Two qubits with XX coupling, and two modes with transverse and anisotropic coupling

With Pauli matrices X, Y, Z and untruncated oscillators a and b, in units of a's quantum,
H = 1.5(Z₁ + Z₂) − 0.5X₁X₂ + a†a + 2b†b + 0.5X₂(a + a†) + [(0.5(X₁ + X₂) − 0.25i(Y₁ + Y₂))b† + h.c.].
Bound the ground energy E from below, by sums of squares and by constraints on the ground state's moments.

Bounds are rounded outwards (lower ones down, upper ones up). Gaps and percentages come from the printed numbers, unless stated otherwise.

H is real and commutes with Z₁Z₂(−1)^(a†a + b†b). A Ritz state with up to 8 quanta gives E ≤ −3.16976897, which is S ≈ 0.128 below the uncoupled level at −3.0414. Dropping the squares A†A with A = 0.5X₂ + a and 2A†A with A = 0.25(X₁ + X₂) − 0.125i(Y₁ + Y₂) + b leaves −0.5625 + 1.375(Z₁ + Z₂) − 0.75X₁X₂ − 0.0625Y₁Y₂, so E ≥ −3.3972, a gap of 1.8 S.

Any other squares A†A may be dropped too, if what remains acts on the qubits alone. Letting A combine a, a†, b, b† and qubit operators of the same symmetry gives −3.1753, closing 98% of that gap. Further terms in A, the best pair first, with the runners-up in brackets:
Z₂a and Z₂a†: −3.1716, 99% closed (in their place, the pair with Z₁Z₂a would reach about −3.1717 and that with Y₁Y₂a −3.1722).
X₁X₂b and X₁X₂b†: −3.17040, 99.7% closed (in their place, the pair with Y₁Y₂b would reach about −3.17049 and that with Z₁Z₂b −3.17053).

Pruned and rounded, such a certificate is H = R + Σ Qᵢⱼvᵢ†vⱼ, with Q positive semidefinite and given by its lower triangle:
v = (X₁, iY₁, X₂, iY₂, a, b, b†, Z₂a, Z₂a†),
Q = [0.833; −0.75, 0.702; −0.25, 0.13, 0.807; 0.117, 0, −0.75, 0.76; 0, 0, 0, 0, 0.001; 0.43, −0.336, 0.437, −0.328, 0, 1.972; 0.07, −0.086, 0.063, −0.078, 0, 0, 0.028; −0.012, 0.023, −0.171, 0.33, 0, 0.03, 0.017, 0.948; 0.012, 0.023, −0.171, 0.17, 0, −0.017, −0.03, 0, 0.051].
Expanding reproduces H's terms with oscillators, for example:
X₂a: 0.33 + 0.17 = 0.5
X₁b: 0.43 + 0.07 = 0.5
iY₁b: 0.336 − 0.086 = 0.25
X₂b: 0.437 + 0.063 = 0.5
iY₂b: 0.328 − 0.078 = 0.25
a†a: 0.001 + 0.948 + 0.051 = 1
b†b: 1.972 + 0.028 = 2
iY₂a: 0.171 − 0.171 = 0
X₁Z₂a: −0.012 + 0.012 = 0
iY₁Z₂a: −0.023 + 0.023 = 0
What remains is R = −3.181, so E ≥ −3.181. This short version closes 95% of the first gap.

Allowing every A that is linear in the oscillators is the same as minimizing ⟨H⟩ over moments of degree 2 with all ⟨A†A⟩ ≥ 0, and gives −3.169823. An eigenstate also has ⟨[H, O]⟩ = 0, which that optimum violates. Of the most violated cases, these four gain most, with shares from unrounded bounds:
[H, X₁Z₂a] = −0.5iX₁Y₂ + iY₂a − X₁Z₂a + 3iY₁Z₂a − i(X₁Y₂a² + X₁Y₂a†a + X₁Y₂ab + X₁Y₂b†a) − 0.5(X₁X₂ab − X₁X₂b†a − Z₁Z₂ab + Z₁Z₂b†a) has the mean −0.0067. Imposed alone, it closes 14% of what is left.
[H, iY₁a] = −0.5iY₁X₂ + 3X₁a − iY₁a + Z₁X₂a − Z₁ab − Z₁b†a has the mean 0.0065. Imposed alone, it closes 13% of what is left.
[H, X₁a] = −0.5X₁X₂ − X₁a + 3iY₁a + 0.5(Z₁ab − Z₁b†a) has the mean −0.0051. Imposed alone, it closes 12% of what is left.
[H, Z₁X₂a] = −0.5Z₁ + iY₁a − Z₁X₂a + 3iZ₁Y₂a − 0.5(X₁X₂ab − X₁X₂b†a − Z₁Z₂ab + Z₁Z₂b†a) − i(Y₁X₂ab + Y₁X₂b†a) has the mean −0.0042. Imposed alone, it closes 7.9% of what is left.
A ground state has ⟨O†[H, O]⟩ ≥ 0 as well, since O cannot lower its energy. The cases that limit the fourth moments are
O = a²: ⟨X₂a†²a + 2a†²a²⟩ ≤ 0.
O = ab: ⟨0.5(X₁a†b†a + X₂a†b†a + X₂a†b†b) − 0.25i(Y₁a†b†a + Y₂a†b†a) + 3a†b†ab⟩ ≤ 0.
O = b²: ⟨X₁b†²b + X₂b†²b − 0.5i(Y₁b†²b + Y₂b†²b) + 4b†²b²⟩ ≤ 0.

In the table O runs over the products whose commutator fits the degree, and ⟨Oᵢ†[H, Oⱼ]⟩ is a positive matrix.
constraints | moments | lower bound | gap/S | time
degree 2: squares | 65 | −3.169823 | 4.2e-4 | 20 ms
and [H, O] | 65 | −3.169782 | 1.0e-4 | 20 ms
and O†[H, O] | 65 | −3.169781 | 9.4e-5 | 30 ms
degree 4: squares alone | 291 | −3.169823 | 4.2e-4 | 0.2 s
and O†[H, O] for O = a², ab, b² | 291 | −3.16976956 | 4.6e-6 | 0.2 s
and [H, O] | 291 | −3.16976908 | 8.6e-7 | 0.3 s
and O†[H, O] | 291 | −3.16976900* | 2.3e-7 | 0.7 s
*Proved, but the solver was too inaccurate to tell whether these constraints give more.
Squares of degree 4 alone gain nothing, as their quartic terms cannot cancel. The solver's residuals are bounded with the ground state's ‖aᵏψ‖ ≤ 0.5ᵏ and ‖bᵏψ‖ ≤ 0.75ᵏ, which follow from taking those powers for O. Maximizing ⟨H⟩ under the last row's constraints gives E ≤ −3.1697689 with no trial state.

With ⟨H⟩ held below the Ritz bound, the sixth row encloses these moments of the equal mixture of ground states:
moment | first row's optimum (uncertified) | proved
⟨Z₁⟩ | −0.961 | [−0.9609, −0.9608]
⟨Z₂⟩ | −0.921 | [−0.9218, −0.9217]
⟨X₁X₂⟩ | 0.230 | [0.2298, 0.2299]
⟨X₂a⟩ | −0.165 | [−0.1646, −0.1645]
⟨X₁b⟩ | −0.101 | [−0.1013, −0.1012]
⟨iY₁b⟩ | 0.066 | [0.0665, 0.0666]
⟨X₂b⟩ | −0.111 | [−0.1106, −0.1105]
⟨iY₂b⟩ | 0.063 | [0.0634, 0.0635]
⟨a²⟩ | 0.083 | [0.0822, 0.0823]